Ground-state energy of soft matter in 3 dimensions with the double-Gaussian potential exp(−1.5r²) − 0.25 exp(−4.5r²)

Identical classical particles lie in 3 dimensions at mean density 1, with the pair energy v(r) = exp(−1.5r²) − 0.25 exp(−4.5r²). They may coincide. Bound e₀, the infimum of the energy per particle e over all periodic configurations, with any cell and any number of particles in it.

Bounds are rounded outwards (lower ones down, upper ones up). Unless stated otherwise, gaps come from the printed bounds, and shares of the gap are rounded so that they add up.

Poisson summation gives, for any smooth and rapidly falling radial h,
e = [ĥ(0) − h(0)]/2 + ½ Σ n (v − h)(r) + ½ Σ m ĥ(k),
where n is the mean number of partners at distance r, m ≥ 0 is the Bragg intensity at |k| > 0 (1 for each reciprocal vector of a lattice), and transforms use exp(−2πik·x). The first term is Cohn and Kumar's bound if h ≤ v and ĥ ≥ 0. Numerically v̂(0) = 2.8852, and v̂ dips to −0.012 at k = 0.97, so h = v isn't allowed. The bcc crystal has its first Bragg shell at 1.122, and putting that at the dip would take (1.122/0.97)³ = 1.5 particles per site.

The best trial crystal from a wider scan, and four of its rivals, with each pair on a site costing v(0) = 0.75. Both v and e use the unrounded r, and e covers all shells, with the tail bounded.
crystal | per site | first three r (n) on other sites | v(r) | e, at most
bcc | 2 | 1.375 (16), 1.587 (12), 2.245 (24) | 0.0587, 0.0228, 0.000521 | 0.9885
fcc | 2 | 1.414 (24), 2 (12), 2.449 (48) | 0.0498, 0.00248, 0.000123 | 0.9900
ideal hcp | 2 | 1.414 (24), 2 (12), 2.309 (4) | 0.0498, 0.00248, 0.000335 | 0.9901
bcc | 1 | 1.091 (8), 1.26 (6), 1.782 (12) | 0.166, 0.0923, 0.00855 | 1.0148
fcc | 1 | 1.122 (12), 1.587 (6), 1.944 (24) | 0.150, 0.0228, 0.00345 | 1.0154

A certificate of degree 3. With x = 0.6πr² and y = πk²/0.6, the transform takes x, x², x³ times e⁻ˣ to 1.5 − y, 3.75 − 5y + y², 13.125 − 26.25y + 10.5y² − y³ times 0.6^(−3/2) e⁻ʸ. So
h = (0.7496 + 0.2422x + 0.0546x² − 0.005279x³) e⁻ˣ has
ĥ = 0.6^(−3/2) (1.248363125 − 0.37662625y − 0.0008295y² + 0.005279y³) e⁻ʸ.
Interval arithmetic proves h ≤ v and ĥ ≥ 0. It's nearly tight at r = 0 (v = 0.7500, h = 0.7496), r = 1.39 (v = 0.05508, h = 0.05505) and k = 0.98 (ĥ = 6.7×10⁻⁵). With ĥ(0) = 2.6860 it gives e₀ ≥ 0.968.

Higher degrees, verified in the same way, with the best of five widths. Gaps are relative to the correlation energy, 0.4541, by which the upper bound undercuts the 1.4426 of uncorrelated particles. The shells (uncertified) are the first with a weight over 0.001 in the relaxed optimum, the cheapest n, m ≥ 0 that obey Poisson's formula to that degree. No configuration need have them.
degree | x/πr² | r (n) | k (m) | lower bound | gap | seconds (for that width)
3 | 0.6 | 0 (0.72), 1.394 (25.9) | 0.976 (15.6) | 0.9693 | 4.2% | 0.04
7 | 0.6 | 0 (0.74), 1.378 (23.7), 2.324 (61.9) | 0.951 (13.6), 1.626 (43) | 0.9756 | 2.8% | 0.06
15 | 1 | 0 (0.75), 1.375 (23.4), 2.257 (44.9) | 0.948 (13.4), 1.556 (25.4) | 0.9763 | 2.7% | 0.09
27 | 1 | 0 (0.75), 1.375 (23.4), 2.253 (43.4) | 0.949 (13.4), 1.554 (24.9) | 0.9763 | 2.7% | 0.2
41 | 1.5 | 0 (0.75), 1.375 (23.4), 2.252 (43.4) | 0.948 (13.4), 1.554 (24.9) | 0.9763 | 2.7% | 0.3
So 0.9763 ≤ e₀ ≤ 0.9885.

The gap, from unrounded values, shell by shell in the best trial state:
shell | n or m | share of gap
r = 0 | 1 | under 0.1%
r = 1.375 | 16 | under 0.1%
r = 1.587 | 12 | 24.7%
k = 0.891 | 12 | 52.4%
k = 1.26 | 6 | 22.3%
k = 1.543 | 24 | under 0.1%
Farther shells supply 0.6%.

The last h also proves e₀ ≥ 1.3513ρ − 0.375 at every density ρ. If no two particles are closer than r₀, h ≤ v is only needed beyond it, and degree 41 gives e ≥ 0.9784 for r₀ = 0.1, e ≥ 0.9842 for r₀ = 0.2 and e ≥ 0.9920 for r₀ = 0.3. So no configuration that keeps all particles 0.3 apart can reach e₀.